Temple and Schur bounds for Ni₅ as an edge-capped cubane

All 5 sites are Ni²⁺ (s = 1). H = Σ J Sᵢ·Sⱼ over 8 bonds (model values, cm⁻¹):
J = 4 on 1–2, 1–3, 1–5, 2–3, 2–4, 2–5, 3–4
J = 3 on 1–4
Bound E(S), the lowest energy of total spin S, and find the ground state's spin.

Bounds are rounded outwards (lower ones down, upper ones up), and the squared elements w and the terms of Schur's sum are rounded up. Errors and differences come from the printed numbers.

With S(…) summing spins, H is H₀ = 4 S₃·S₄ + 4 S₁·S(3,4,5) + 4 S(1,3,4,5)·S₂ plus V = −S₁·S₄. If S(3,4), S(3,4,5) and S(1,3,4,5) have spins a, b and c, H₀ has Kambe's levels ε = 2 a(a+1) − 2 b(b+1) + 2 S(S+1) − 16. Also −S₁·S₄ ≥ −1×1 = −1.

By Weyl, a sector's nth level is at least its nth ε − 1; ρ is this bound for n = 2. Its first Kambe state has ⟨H⟩ = η ≥ E, where each bond of V adds J × projection factors × the dot product of the groups it joins. V's squared elements w to other states follow from 6j symbols, and only nonzero ones are listed. Temple gives E ≥ η − Σw/(ρ − η) if η < ρ. The Schur complement gives E ≥ L if L < ρ and Σ w/(ε − 1 − L) ≤ η − L.

S = 0, 6 multiplets: (a, b, c) = (1, 2, 1) at ε = −24, (0, 1, 1) at −20, (1, 1, 1) at −16, (2, 2, 1) at −16, …
  η = −24 − 1×(1/4)×(−3) = −23.25, and ρ = −21.
  To (0, 1, 1) at −20: w < 0.5556
  To (1, 1, 1) at −16: w < 0.1042
  To (2, 2, 1) at −16: w = 3/16 = 0.1875
  To (2, 1, 1) at −8: w < 0.006945
  Temple: E ≥ −23.25 − 0.854245/2.25 ≥ −23.630.
  Schur: L = −23.517 works, as 0.5556/2.517 + 0.1042/6.517 + 0.1875/6.517 + 0.006945/14.517 ≤ 0.2208 + 0.016 + 0.0288 + 0.0005 = 0.2661 ≤ 0.267.

S = 1, 15 multiplets: (a, b, c) = (2, 3, 2) at ε = −24, (1, 2, 1) at −20, (1, 2, 2) at −20, (0, 1, 0) at −16, …
  η = −24 − 1×(1/3)×(−4) = −68/3, between −22.6667 and −22.6666, and ρ = −21.
  To (1, 2, 2) at −20: w < 0.4667
  To (2, 2, 2) at −12: w < 0.1556
  Temple: E ≥ −22.6667 − 0.6223/1.6666 ≥ −23.041.
  Schur: L = −22.925 works, as 0.4667/1.925 + 0.1556/9.925 ≤ 0.2425 + 0.0157 = 0.2582 ≤ 0.2583.

Diagonalization certifies −23.462980 ≤ E(0) ≤ −23.462979. Errors from that upper end, relative to η − E ≈ −23.25 + 23.462979 = 0.212979, with Schur and Ritz keeping the lowest Kambe states exactly:
  Weyl: ≥ −25 (722%)
  Temple: ≥ −23.630 (78%)
  1 state: ≥ −23.517 (25%), ≤ −23.25 (100%)
  2 states: ≥ −23.4730 (4.7%), ≤ −23.412 (24%)
  4 states: ≥ −23.463058 (0.037%), ≤ −23.4617 (0.60%)
  5 states: ≥ −23.462996 (<0.01%), ≤ −23.46284 (0.065%)

For other spins Weyl gives E(2) ≥ −17 from (2, 3, 2), E(3) ≥ −5 from (2, 3, 2), E(4) ≥ 11 from (2, 3, 3), and no less for the rest. So S = 0 is lowest, by between −22.925 + 23.462979 = 0.537979 and −22.6666 + 23.46298 = 0.79638 cm⁻¹.